Raising a 2-RDM bound without knowing the answer: 5 electrons in 6 orbitals of MgC⁻ at 1.69 Å

MgC⁻, with its nuclei 1.69 Å apart along z. We keep 5 electrons in 6 localized ROHF/cc-pVDZ orbitals of the quartet, and freeze the other 14. Filled in the mean field: 1 = s(Mg). Half filled: 2 = pz(C), 3 = px(C), 4 = py(C). Empty: 5 = px(Mg), 6 = py(Mg).

H = Σ h_pq E_pq + ½ Σ (pq|rs)(E_pq E_rs − δ_qr E_ps), where E_pq = a_p†a_q + b_p†b_q, and a and b annihilate up and down electrons. Our bounds are for this finite model, defined by these rounded integrals, with h_pq = h_qp, (pq|rs) = (qp|rs) = (rs|pq) and all others zero. All energies are in millihartree.
h11 = −853, h22 = −1471, h33 = −1470, h44 = −1470, h55 = −811, h66 = −811, h12 = 169, h35 = 139, h46 = 139
(11|11) = 256, (11|22) = 190, (11|33) = 193, (11|44) = 193, (11|55) = 233, (11|66) = 233, (22|22) = 539, (22|33) = 467, (22|44) = 467, (22|55) = 241, (22|66) = 241, (33|33) = 507, (33|44) = 457, (33|55) = 256, (33|66) = 243, (44|44) = 507, (44|55) = 243, (44|66) = 256, (55|55) = 254, (55|66) = 227, (66|66) = 254
(12|12) = 14, (13|13) = 4, (14|14) = 4, (15|15) = 47, (16|16) = 47, (23|23) = 26, (24|24) = 26, (25|25) = 6, (26|26) = 6, (34|34) = 25, (35|35) = 38, (36|36) = 4, (45|45) = 4, (46|46) = 38, (56|56) = 13
(11|12) = 7, (11|35) = 10, (11|46) = 10, (22|12) = −66, (22|35) = −85, (22|46) = −85, (33|12) = −55, (33|35) = −88, (33|46) = −76, (44|12) = −55, (44|35) = −76, (44|46) = −88, (55|12) = −8, (55|35) = −3, (55|46) = −7, (66|12) = −8, (66|35) = −7, (66|46) = −3
(12|35) = 15, (12|46) = 15, (13|15) = 10, (13|23) = −5, (13|25) = 1, (14|16) = 10, (14|24) = −5, (14|26) = 1, (15|25) = 3, (16|26) = 3, (23|25) = −8, (24|26) = −8, (34|36) = −6, (34|45) = −6, (34|56) = 7, (35|46) = 30, (36|45) = 4, (36|56) = 2, (45|56) = 2

We want a good lower bound on the energy E of the lowest quartet, and will compare with a trial state only at the end. The variational 2-RDM (two-electron reduced density matrix) lower bound, or bootstrap, is a semidefinite program. Its unknowns are the one- and two-body moments (expectation values), and it minimizes ⟨H⟩ under conditions that the true state meets. The moments that it finds, the minimizer, need not be those of any state. They can be taken real, and averaged over spin rotations and the changes of orbitals' signs that leave H unchanged. For an open shell, averaging over rotations makes the program smaller but the bound weaker. We start with the sum rules ⟨N⟩ = 5, ⟨E_pq N⟩ = 5⟨E_pq⟩ and ⟨S²⟩ = 15/4, and with ⟨O†O⟩ ≥ 0 for every O that removes two electrons (the P condition), adds two (Q) or moves one (G). At each step we try further conditions, going on to larger ones, up to a limit, if none gains much. We shortlist them by their results, and from that list keep the cheapest that gains at least nine tenths as much as the best.

For orbital 1, say, α1 = a1†a1, β1 = b1†b1, α1′ = 1 − α1, n1 = E11, m1 = 2 − n1, q1 = n1 − 1, S1 is its spin, and s1 projects on single occupation. Numbers are computed in floating point unless they are called proved. Proved bounds are rounded outwards. Unproved energies and gains can be off by 1 in their last digit, as we round them so that they add up. Working uses the printed numbers, an expectation value given without working uses the unrounded moments, and a 0 may be a small number rounded.

Step 1. P, Q and G give −3445.643. We show a few of the moments, rounded, in units of 10⁻⁴.
moment | meaning | minimizer
m1 | holes in s(Mg) | 2421
n5 | electrons in px(Mg) | 863
n6 | electrons in py(Mg) | 863
m1n5 | holes in s(Mg) times electrons in px(Mg) | 1587
m1n6 | holes in s(Mg) times electrons in py(Mg) | 1587
m1q2 | holes in s(Mg) times excess electrons in pz(C) | 446
S2·S3 | spin correlation of pz(C) and px(C) | 2345
S2·S4 | spin correlation of pz(C) and py(C) | 2345
S3·S4 | spin correlation of px(C) and py(C) | 2314
E51² | a pair from s(Mg) to px(Mg) | −3042
E61² | a pair from s(Mg) to py(Mg) | −3042
E21E53 | electrons from s(Mg) to pz(C) and from px(C) to px(Mg) | −1638

Erdahl's T1 condition is ⟨O†O + OO†⟩ ≥ 0 for any sum O of products of three annihilators. The three-body terms cancel. T2 is like T1, but for products of a creator followed by two annihilators. The negative eigenvalues of the whole T1 matrix, over spin orbitals, add up to −5704 in those units, with most weight on products of the orbitals 335 (8%), 446 (8%), 136 (7%) and 145 (7%). Those of T2 add up to −18091, led by 5†35 (4%), 6†46 (4%), 5†15 (4%) and 6†16 (4%).

To find the numbered tests, we scan thousands of simple inequalities at the minimizer, and pick a few that it breaks, favouring short ones with a large estimated gain.

(1) X = α4 + β4 + α6 − 1 takes integer values, so X(X − 1) ≥ 0.
⟨½X(X − 1)⟩ = ⟨1 − α4 − β4 − α6 + α4β4 + α4α6 + β4α6⟩ = 10000 − 5137 − 5137 − 431 + 328 + 19 + 189 = −169, which is impossible.

(2) W = S3·S5 − S1·S5 vanishes unless px(Mg) has an unpaired electron. If only orbital 3 has one too, W ≥ −¾, and if only 1 has, W ≥ −¼. If both have, W is 0 in the quartet and ±½√3 in the doublets. So, rounding down, W ≥ −⅞ s5.
⟨⅞ s5 + S3·S5 − S1·S5⟩ = ⅞(169) + (−255) − 30 ≈ −137, which is impossible.

T2′ extends T2 by letting each of its two squares add its own single annihilators, on any of the same orbitals, to O. Braces limit O to some orbitals. Three sets in braces give the orbitals for each of O's three factors. We can ask that a few orbitals have a positive reduced density matrix, with only the electron numbers and spins that the other orbitals can complete. Its higher moments are new unknowns, shared with any other condition on those orbitals.
A condition's cost is its number of Lagrange multipliers: one for an equation or inequality, and r(r + 1)/2 for each spin block with r rows, which makes 2034 for P, Q and G. Its least eigenvalue is that of its matrix at the current minimizer, in the moments' units, with a row for each distinct product of operators. Its gain is the rise in the bound when we add it and solve again. A density matrix has a row for each allowed state. Higher moments are chosen to make the least eigenvalue as large as possible, even where kept conditions share them.
To search for good orbitals for a type of condition, we estimate the gains of many choices, solve with up to three of the most promising, and list the best. Other candidates may just take the orbitals of a numbered test. In all we solve with 18 conditions, and list 9.
condition | cost | least eigenvalue | gain
(2) alone | 1 | – | 0.126
density matrix of {4,6} | 14 | −65 | 0.744
(1) for every choice of orbitals | 30 | – | 0.647
T1 on {1,3,5} | 37 | −224 | 0.792
T2 on {3,5} | 39 | −112 | 0.227
density matrix of {1,3,5} | 76 | −43 | 1.753
T2′ on {3,5} | 81 | −112 | 0.227
T1 on {1,3}{3,5}{4,6} | 126 | −252 | 1.698
T2 on {1,2,3,5}†{3,5}{3,5} | 146 | −130 | 0.589
We keep the density matrix of {1,3,5}, and the bound rises to −3443.890.

Step 2. From here on we mostly pick moments that have changed a lot, or that a test below depends on.
moment | meaning | last minimizer | minimizer
n6 | electrons in py(Mg) | 863 | 800
m1q4 | holes in s(Mg) times excess electrons in py(C) | −39 | −168
S1·S2 | spin correlation of s(Mg) and pz(C) | 149 | −71
S2·S3 | spin correlation of pz(C) and px(C) | 2345 | 2434
E64E35 | electrons from py(C) to py(Mg) and from px(Mg) to px(C) | 801 | 448

The negative eigenvalues of T1 add up to −4495, led by 446 (9%), 145 (7%), 146 (7%) and 116 (5%). Those of T2 add up to −17381, led by 6†46 (5%), 6†16 (4%), 6†15 (3%) and 5†16 (3%).

(3) An orbital that is empty or doubly occupied acts as a spin ½ (Anderson's pseudospin), which adding a pair flips. W = ¼[(n1 − 1)(n4 − 1) + (E14² + E41²)] is a product of the pseudospins of s(Mg) and py(C). It is ¼ or −¾ if neither is singly occupied, and otherwise 0. So W ≤ ¼(1 − s4).
⟨¼(1 − s4) − W⟩ = ⟨¼ − ¼ q4 − ¼ s4 + ¼ m1q4 − ½ E41²⟩ = 2500 − ¼(313) − ¼(9620) + ¼(−168) − ½(108) ≈ −79, which is impossible.

(4) Let T = S1 + S2, the spin of s(Mg) and pz(C), and R = S − T. They must couple to spin 3/2, so T·S = ½(S² + T² − R²) is 0 if T² = 0, and otherwise has these ranges: T² = ¾, −¾ to 5/4; T² = 2, −3/2 to 5/2. So 1 + 2 T² − 2 T·S ≥ 0.
⟨T·R⟩ = ⟨S1·S3 + S1·S4 + S1·S5 + S1·S6 + S2·S3 + S2·S4 + S2·S5 + S2·S6⟩ = 209 + 216 + 11 + 24 + 2434 + 2344 + 58 + (−16) = 5280
With T·S = T² + T·R, ⟨1 + 2 T² − 2 T·S⟩ = ⟨1 − 2 T·R⟩ = 10000 − 2(5280) = −560, which is impossible.

(5) The spin of py(C) can couple to py(Mg) only while that holds one electron, and S4·S6 is −¾ in a singlet and ¼ in a triplet. So S4·S6 ≥ −¾ s6.
⟨¾ s6 + S4·S6⟩ = ¾(156) + (−301) = −184, which is impossible.

We solve with 21 conditions, and list 12.
condition | cost | least eigenvalue | gain
(4) alone | 1 | – | 0.262
(5) alone | 1 | – | 0.255
density matrix of {1,4} | 14 | −120 | 0.624
density matrix of {4,6} | 14 | −56 | 0.828
(4) for every choice of orbitals | 15 | – | 0.353
(3) for every choice of orbitals | 30 | – | 0.170
density matrix of {1,4,6} | 76 | −48 | 1.864
T2′ on {4,6} | 81 | −140 | 0.339
T2 on {1,2,4,6}†{6}{4,6} | 88 | −140 | 0.613
T1 on {1,3}{3,5}{4,6} | 126 | −196 | 0.752
T1 on {4,6}{1,2,4}{1,2,6} | 181 | −213 | 1.782
T1 on {1,2,4,6} | 220 | −213 | 1.989
We keep the density matrix of {1,4,6}, and the bound rises to −3442.026.

Step 3.
moment | meaning | last minimizer | minimizer
q4 | excess electrons in py(C) | 313 | −11
m1q2 | holes in s(Mg) times excess electrons in pz(C) | 313 | −24
q2n6 | excess electrons in pz(C) times electrons in py(Mg) | 108 | −111
S4·S6 | spin correlation of py(C) and py(Mg) | −301 | −59
E64E35 | electrons from py(C) to py(Mg) and from px(Mg) to px(C) | 448 | 257

The negative eigenvalues of T1 add up to −3356, led by 225 (7%), 226 (7%), 115 (5%) and 116 (5%). Those of T2 add up to −16410, led by 1†12 (3%), 1†22 (3%), 5†16 (2%) and 6†15 (2%).

(6) This tests the amplitude for moving two electrons from s(Mg) and py(C) to pz(C) and py(Mg) with the T1 operators u = a2b2a6, v = b1a2a6, w = a1b2a4 and x = b1a2a4, writing (u,v) for ⟨u†v + vu†⟩.
(u,u) = ⟨α2β2α6 + α2′β2′α6′⟩ = ⟨1 − α2 − β2 − α6 + α2β2 + α2α6 + β2α6⟩ = 10000 − 5076 − 5076 − 342 + 189 + 158 + 128 = −19, which is already impossible
(v,v) = ⟨β1α2α6 + β1′α2′α6′⟩ = ⟨β1′ − β1′α2 − β1′α6 + α2α6⟩ = 749 − 291 − 328 + 158 = 288
(w,w) = ⟨α1β2α4 + α1′β2′α4′⟩ = ⟨α1′ − α1′β2 − α1′α4 + β2α4⟩ = 749 − 291 − 352 + 1716 = 1822
(x,x) = ⟨β1α2α4 + β1′α2′α4′⟩ = ⟨β1′ − β1′α2 − β1′α4 + α2α4⟩ = 749 − 291 − 403 + 3347 = 3402
(u,v) = ⟨b2†b1 − b2†b1α2 − b2†b1α6⟩ = −605 − (−515) − (−27) = −63
(u,w) = ⟨a2†a6†a4a1⟩ = −234
(u,x) = ⟨−a6†b2†b1a4⟩ = 449
(v,w) = 0
(v,x) = ⟨−a6†a4β1′ + a6†a4α2⟩ = −79 + 198 = 119
(w,x) = ⟨−a1†b2†b1a2⟩ = −156
For O = 8u + 2v + w − x, (O,O) = 64(−19) + 4(288) + 1822 + 3402 + 32(−63) + 16(−234) − 16(449) + 4(0) − 4(119) − 2(−156) = −7948, which is impossible.

(7) This tests the amplitude for moving an electron from s(Mg) to pz(C) with the T2′ operators u = b1†a2b2, v = b1†a1b2, w = a5†a2a3 and x = β2′a2.
(u,u) = ⟨β1′α2β2 + β1α2′β2′⟩ = ⟨1 − β1′ − α2 − β2 + β1′α2 + β1′β2 + α2β2⟩ = 10000 − 749 − 5076 − 5076 + 291 + 446 + 189 = 25
(v,v) = ⟨α1β1′β2 + α1′β1β2′⟩ = ⟨α1′ − α1′β1′ − α1′β2 + β1′β2⟩ = 749 − 549 − 291 + 446 = 355
(w,w) = ⟨α2α3α5′ + α2′α3′α5⟩ = ⟨α5 + α2α3 − α2α5 − α3α5⟩ = 342 + 3347 − 158 − 138 = 3393
(x,x) = ⟨α2β2′ + α2′β2′⟩ = ⟨1 − β2⟩ = 10000 − 5076 = 4924
(u,v) = ⟨−a2†a1 + a2†a1β1′ + a2†a1β2⟩ = −(−605) + 98 + (−515) = 188
(u,w) = ⟨a5†b2†b1a3⟩ = −449
(u,x) = ⟨−b2†b1α2⟩ = 515
(v,w) = 0
(v,x) = ⟨−a1†b2†b1a2⟩ = −156
(w,x) = ⟨−a5†a3 + a5†a3β2⟩ = −265 + 141 = −124
For O = 8u − 3v + w − x, (O,O) = 64(25) + 9(355) + 3393 + 4924 − 48(188) + 16(−449) − 16(515) − 6(0) + 6(−156) − 2(−124) = −12024, which is impossible.

We solve with 16 conditions, and list 9.
condition | cost | least eigenvalue | gain
(7) alone | 1 | – | 0.906
(6) alone | 1 | – | 0.455
(6) with any coefficients | 10 | −115 | 0.458
(7) with any coefficients | 10 | −161 | 0.919
T2′ on {1,2} | 81 | −142 | 0.701
T1 on {1,2,4,6} | 220 | −136 | 0.974
T2 on {1,2,5}†{2,3}{1,2,3} | 345 | −217 | 1.347
density matrix of {1,2,3,5} | 372 | −14 | 2.954
T1 on {1,2,5}{1,2,5}{3,4,5,6} | 616 | −125 | 1.315
We keep the density matrix of {1,2,3,5}, and the bound rises to −3439.072.

Step 4.
moment | meaning | last minimizer | minimizer
m1 | holes in s(Mg) | 1498 | 1160
q4n5 | excess electrons in py(C) times electrons in px(Mg) | −15 | −149
S1·S2 | spin correlation of s(Mg) and pz(C) | −233 | −16
E41E42 | electrons from s(Mg) to py(C) and from pz(C) to py(C) | 59 | 137
E52E13 | electrons from pz(C) to px(Mg) and from px(C) to s(Mg) | −322 | −66

The negative eigenvalues of T1 add up to −1715, led by 156 (7%), 226 (6%), 236 (6%) and 445 (6%). Those of T2 add up to −8487, led by 6†15 (3%), 5†16 (3%), 4†26 (2%) and 6†44 (2%).

(8) This tests the amplitude for moving two electrons from py(C) and px(Mg) to px(C) and py(Mg) with the T1 operators u = a4b4a5, v = b1a2a5, w = a3b4a6 and x = b3a4a6.
(u,u) = ⟨α4β4α5 + α4′β4′α5′⟩ = ⟨1 − α4 − β4 − α5 + α4β4 + α4α5 + β4α5⟩ = 11
(v,v) = ⟨β1α2α5 + β1′α2′α5′⟩ = ⟨β1′ − β1′α2 − β1′α5 + α2α5⟩ = 152
(w,w) = ⟨α3β4α6 + α3′β4′α6′⟩ = ⟨1 − α3 − β4 − α6 + α3β4 + α3α6 + β4α6⟩ = 1737
(x,x) = ⟨β3α4α6 + β3′α4′α6′⟩ = ⟨1 − β3 − α4 − α6 + β3α4 + β3α6 + α4α6⟩ = 1665
(u,v) = ⟨−a4†b4†b1a2⟩ = −68
(u,w) = ⟨a3†a6†a5a4⟩ = −59
(u,x) = ⟨−a6†b3†b4a5⟩ = 35
(v,w) = 0
(v,x) = 0
(w,x) = ⟨−a3†b4†b3a4⟩ = 1615
For O = 3u + v + w − x, (O,O) = 9(11) + 152 + 1737 + 1665 + 6(−68) + 6(−59) − 6(35) + 2(0) − 2(0) − 2(1615) = −549, which is impossible.

We solve with 27 conditions, and list 12. From a long list like this one we also drop some at random, but never the best of all.
condition | cost | least eigenvalue | gain
(8) alone | 1 | – | 0.074
(8) with any coefficients | 10 | −46 | 0.099
density matrix of {1,2,4} | 76 | −17 | 0.310
T1 on {1,2}{3,5}{4,6} | 172 | −94 | 0.942
T2 on {4,6}†{1,2}{3,5} | 172 | −57 | 0.285
T2 on {1,2,5}†{2,3}{1,2,3} | 345 | 10 | 0.000
density matrix of {3,4,5,6} | 372 | −7.4 | 1.277
T1 on {1,2,3,4,6} | 875 | −123 | 0.620
T2 on {1,2,4,6}†{1,4,6}{2,4,6} | 1896 | −202 | 0.685
T1 on {1,2,3,4}{1,3,4,6}{1,2,3,4,5} | 1980 | −131 | 1.435
T2′ on {1,2,4,6}†{1,2,4}{1,2,6} | 2380 | −210 | 0.828
all of T1 | 2695 | −139 | 1.582
The last addition has cut the gain of T2 on {1,2,5}†{2,3}{1,2,3} from 1.347 to 0.000. We keep T1 on {1,2,3,4}{1,3,4,6}{1,2,3,4,5}, and the bound rises to −3437.637.

Step 5.
moment | meaning | last minimizer | minimizer
q4 | excess electrons in py(C) | −62 | 5
S4·S6 | spin correlation of py(C) and py(Mg) | −49 | −7
S5·S6 | spin correlation of px(Mg) and py(Mg) | −9 | 15
E53 | an electron from px(C) to px(Mg) | 313 | 362
E62E14 | electrons from pz(C) to py(Mg) and from py(C) to s(Mg) | −201 | −65

The negative eigenvalues of T1 add up to −90, led by 116 (39%), 445 (12%), 446 (9%) and 225 (9%). Those of T2 add up to −2502, led by 6†26 (8%), 6†36 (7%), 6†46 (6%) and 5†45 (5%).

(9) While py(Mg) holds one electron, the other orbitals have spin 1 or 2, to make 3/2 in all. Then S6·S = ½(S² + S6² − (S − S6)²) is 5/4 or −¾. So S6·S ≤ (5/4) s6.
⟨S6·S⟩ = ⟨¾ s6 + S1·S6 + S2·S6 + S3·S6 + S4·S6 + S5·S6⟩ = ¾(110) + 9 + 66 + 72 + (−7) + 15 = 237.5
⟨(5/4) s6 − S6·S⟩ = (5/4)(110) − 237.5 = −100, which is impossible.

We solve with 10 conditions, and list 6.
condition | cost | least eigenvalue | gain
(9) alone | 1 | – | 0.099
(9) for every choice of orbitals | 6 | – | 0.119
density matrix of {3,4,5,6} | 372 | −4.9 | 1.147
T1 on {1,3,4,5,6} | 875 | −15 | 0.045
all of T1 | 2695 | −21 | 0.147
T2 on {1,4,5,6}†{2,3,4,5,6}{2,3,4,5,6} | 5870 | −96 | 0.450
We keep the density matrix of {3,4,5,6}, and the bound rises to −3436.490.

We stop here, at our limit of five steps.

How much is still missing? The bound has risen by 9.153, while the sum of T2's negative eigenvalues, in units of 10⁻³, has gone from −1809 to −125. But that sum can't see what T2 itself misses, so a small one doesn't mean a small gap. To know, we need an upper bound.
A configuration lists the number of electrons in each orbital. The upper bound comes from a trial state, here the lowest quartet eigenvector, at −3433.683. Its main configurations, with their weights rounded down, are 211100 94.4%, 011120 1.6%, 011102 1.6%, 120110 0.50%, 121001 0.50%, 121100 0.31%. So the gap was 11.960 and is now 2.807, with 77% of it closed.

These five additions cost 2876. Leaving out each addition in turn would lose 0.000, 0.363, 1.175, 1.305 and 1.147. So the density matrix of {1,3,5} could now be dropped. For comparison, P, Q and G would leave 5.572 with all of T1 at a cost of 2695, or 1.872 with all of T2′ at a cost of 30201.

For the member of the multiplet with Sz = S, which S₊ annihilates, instead of the average over rotations, P, Q and G alone would cost 5772 and leave an energy gap of 0.392.

For the conditions that we kept, the Lagrange multipliers write H as a constant plus terms with nonnegative expectation values (a sum-of-squares certificate, too long to print). Rounding them and the trial state, checking in exact arithmetic and rounding the result outwards proves −3436.491 ≤ E ≤ −3433.683.
Evaluating the certificate in the trial state shows where the remaining gap is, rounded so as to add up: 0.083 in P, 1.134 in G, 0.098 in the density matrix of {1,4,6}, 0.120 in the density matrix of {1,2,3,5}, 0.591 in T1 on {1,2,3,4}{1,3,4,6}{1,2,3,4,5} and 0.781 in the density matrix of {3,4,5,6}. The other conditions have under 0.001 each.